A bound from hypervirial identities for a quadratic-plus-sextic potential in four dimensions

(a) A particle in four dimensions has H = −∇² + V with V = 2r⁶ + r²/2 (ħ²/2m = 1). E₀ is its lowest energy. Bound E₀ from below using only the relations between the moments of an eigenstate.
(b) E₀ is its lowest energy with angular momentum ℓ = 1. The rest is as in (a).
(c) E₀ is its lowest energy with angular momentum ℓ = 3. The rest is as in (a).

Bounds are rounded outwards (lower ones down, upper ones up). Gaps and percentages come from the rounded numbers as printed.

(a) The ground state has no node, so work among radial states. Here ∇²ψ = ψ″ + 3ψ′/r, with weight r³.

In an eigenstate the commutator of H with rⁿ⁺¹ d/dr averages to zero. Eliminating ψ′² by the equation of motion leaves E⟨rⁿ⟩ = ⟨rⁿV + rⁿ⁺¹V′/(2n + 2)⟩ − (n(n − 2)(n + 2)/(4(n + 1)))⟨rⁿ⁻²⟩. A combination of these reads E⟨w⟩ = ⟨wU⟩, and if its weight w(r) is positive then E ≥ inf U.

Here
  n = 2: E⟨r²⟩ = ⟨4r⁸ + 2r⁴/3⟩
  n = 4: E⟨r⁴⟩ = ⟨16r¹⁰/5 + 3r⁶/5 − 12r²/5⟩
  n = 6: E⟨r⁶⟩ = ⟨20r¹²/7 + 4r⁸/7 − 48r⁴/7⟩
The weight w = r⁶ − 3r⁴ + 5r²/2 = r²(r² − 3/2)² + r²/4 gives wU = 20r¹²/7 − 48r¹⁰/5 + 74r⁸/7 − 9r⁶/5 − 109r⁴/21 + 36r²/5, and
  (2r⁴ − 6r² + 5)(U − 14/5) = 40r¹⁰/7 − 96r⁸/5 + 148r⁶/7 − 46r⁴/5 + 674r²/105 + 2/5 = r²(r² − 3/2)²[(40/7)(r² − 9/50)² + 1688/875] + 62r⁴/35 + 349r²/210 + 2/5 ≥ 0
so E₀ ≥ 14/5 = 2.8.

Upper bound. The mean energy of any trial state is at least E₀. The state ψ = e^(−ar²/2) has ⟨rⁿ⁺²⟩/⟨rⁿ⟩ = (n + 4)/(2a), and kinetic energy 2a. So ⟨H⟩ = 2a + 48/a³ + 1/a, which has a minimum near a = 2.96, and a = 3 gives E₀ ≤ 6 + 16/9 + 1/3 = 73/9 < 8.12.

A more flexible state does better. Take ψ = (1 + r²)φ with φ = e^(−2r²), so that ψ′/φ = −4r³ − 2r. Averaging over the normalized φ², ⟨rⁿ⁺²⟩/⟨rⁿ⟩ = (n + 4)/8, so ⟨r²⟩ = 1/2, ⟨r⁴⟩ = 3/8, ⟨r⁶⟩ = 3/8, ⟨r⁸⟩ = 15/32 and ⟨r¹⁰⟩ = 45/64. Then
  norm = ⟨r⁴ + 2r² + 1⟩ = 3/8 + 1 + 1 = 19/8
  kinetic = ⟨16r⁶ + 16r⁴ + 4r²⟩ = 6 + 6 + 2 = 14
  potential = ⟨2r¹⁰ + 4r⁸ + 5r⁶/2 + r⁴ + r²/2⟩ = 45/32 + 15/8 + 15/16 + 3/8 + 1/4 = 155/32
and E₀ ≤ (14 + 155/32)/(19/8) = 603/76 < 7.94.

So 2.80 ≤ E₀ ≤ 7.94, a gap of 65% of the zero-point energy. Numerically (uncertified) E₀ ≈ 7.855. On the same scale the lower bound misses it by 64%, and the upper bounds 8.12 and 7.94 by 3.4% and 1.1%.

(b) Writing ψ = rYf(r), with Y a spherical harmonic, makes f a radial function in 6 dimensions, with ∇²f = f″ + 5f′/r and weight r⁵.

Eliminating f′² by the equation of motion leaves E⟨rⁿ⟩ = ⟨rⁿV + rⁿ⁺¹V′/(2n + 2)⟩ − (n(n − 4)(n + 4)/(4(n + 1)))⟨rⁿ⁻²⟩.

Here
  n = 2: E⟨r²⟩ = ⟨4r⁸ + 2r⁴/3 + 2⟩
The weight w = r² gives wU = 4r⁸ + 2r⁴/3 + 2, and
  r²(U − 22/5) = 4r⁸ + 2r⁴/3 − 22r²/5 + 2 = (r² − 1/2)²(4r⁴ + 4r² + 1/5) + (52/15)(r² − 3/4)² ≥ 0
so E₀ ≥ 22/5 = 4.4.

Add
  n = 4: E⟨r⁴⟩ = ⟨16r¹⁰/5 + 3r⁶/5⟩
  n = 6: E⟨r⁶⟩ = ⟨20r¹²/7 + 4r⁸/7 − 30r⁴/7⟩
The weight w = r⁶ − 3r⁴ + 5r²/2 = r²(r² − 3/2)² + r²/4 gives wU = 20r¹²/7 − 48r¹⁰/5 + 74r⁸/7 − 9r⁶/5 − 55r⁴/21 + 5, and
  r²(2r⁴ − 6r² + 5)(U − 20/3) = 40r¹²/7 − 96r¹⁰/5 + 148r⁸/7 − 254r⁶/15 + 730r⁴/21 − 100r²/3 + 10 = (r² − 2/3)²[(r² − 3/2)²(40r⁴/7 + 584r²/105 + 734/105) + 838r²/945 + 237/35] + 865r⁴/1134 + 38r²/1215 ≥ 0
so E₀ ≥ 20/3 > 6.66.

Upper bound. The state f = e^(−ar²/2) has ⟨rⁿ⁺²⟩/⟨rⁿ⟩ = (n + 6)/(2a), and kinetic energy 3a. So ⟨H⟩ = 3a + 120/a³ + 3/(2a), which has a minimum near a = 3.35, and a = 7/2 gives E₀ ≤ 21/2 + 960/343 + 3/7 = 9417/686 < 13.73.

A more flexible state does better. Take f = (1 + 3r²/2)φ with φ = e^(−9r²/4), so that f′/φ = −27r³/4 − 3r/2. Averaging over the normalized φ², ⟨rⁿ⁺²⟩/⟨rⁿ⟩ = (n + 6)/9, so ⟨r²⟩ = 2/3, ⟨r⁴⟩ = 16/27, ⟨r⁶⟩ = 160/243, ⟨r⁸⟩ = 640/729 and ⟨r¹⁰⟩ = 8960/6561. Then
  norm = ⟨9r⁴/4 + 3r² + 1⟩ = 4/3 + 2 + 1 = 13/3
  kinetic = ⟨729r⁶/16 + 81r⁴/4 + 9r²/4⟩ = 30 + 12 + 3/2 = 87/2
  potential = ⟨9r¹⁰/2 + 6r⁸ + 25r⁶/8 + 3r⁴/2 + r²/2⟩ = 4480/729 + 1280/243 + 500/243 + 8/9 + 1/3 = 10711/729
and E₀ ≤ (87/2 + 10711/729)/(13/3) = 84845/6318 < 13.43.

So 6.66 ≤ E₀ ≤ 13.43, a gap of 51% of the height above the bottom of the well. Numerically (uncertified) E₀ ≈ 13.345. On the same scale the lower bounds 4.40 and 6.66 miss it by 67% and 50%, and the upper bounds 13.73 and 13.43 by 2.9% and 0.64%.

(c) Writing ψ = r³Yf(r), with Y a spherical harmonic, makes f a radial function in 10 dimensions, with ∇²f = f″ + 9f′/r and weight r⁹.

Eliminating f′² by the equation of motion leaves E⟨rⁿ⟩ = ⟨rⁿV + rⁿ⁺¹V′/(2n + 2)⟩ − (n(n − 8)(n + 8)/(4(n + 1)))⟨rⁿ⁻²⟩.

Here
  n = 2: E⟨r²⟩ = ⟨4r⁸ + 2r⁴/3 + 10⟩
The weight w = r² gives wU = 4r⁸ + 2r⁴/3 + 10, and
  r²(U − 29/2) = 4r⁸ + 2r⁴/3 − 29r²/2 + 10 = (r² − 1)²(4r⁴ + 8r² + 5/8) + (289/24)(r² − 15/17)² ≥ 0
so E₀ ≥ 29/2 = 14.5.

Upper bound. The state f = e^(−ar²/2) has ⟨rⁿ⁺²⟩/⟨rⁿ⟩ = (n + 10)/(2a), and kinetic energy 5a. So ⟨H⟩ = 5a + 420/a³ + 5/(2a), which has a minimum near a = 4.02, and a = 4 gives E₀ ≤ 20 + 105/16 + 5/8 = 435/16 < 27.19.

A more flexible state does better. Take f = (1 + 5r²)φ with φ = e^(−5r²/2), so that f′/φ = 5r − 25r³. Averaging over the normalized φ², ⟨rⁿ⁺²⟩/⟨rⁿ⟩ = (n + 10)/10, so ⟨r²⟩ = 1, ⟨r⁴⟩ = 6/5, ⟨r⁶⟩ = 42/25, ⟨r⁸⟩ = 336/125 and ⟨r¹⁰⟩ = 3024/625. Then
  norm = ⟨25r⁴ + 10r² + 1⟩ = 30 + 10 + 1 = 41
  kinetic = ⟨625r⁶ − 250r⁴ + 25r²⟩ = 1050 − 300 + 25 = 775
  potential = ⟨50r¹⁰ + 20r⁸ + 29r⁶/2 + 5r⁴ + r²/2⟩ = 6048/25 + 1344/25 + 609/25 + 6 + 1/2 = 16327/50
and E₀ ≤ (775 + 16327/50)/41 = 55077/2050 < 26.87.

So 14.50 ≤ E₀ ≤ 26.87, a gap of 46% of the height above the bottom of the well. Numerically (uncertified) E₀ ≈ 26.694. On the same scale the lower bound misses it by 46%, and the upper bounds 27.19 and 26.87 by 1.9% and 0.66%.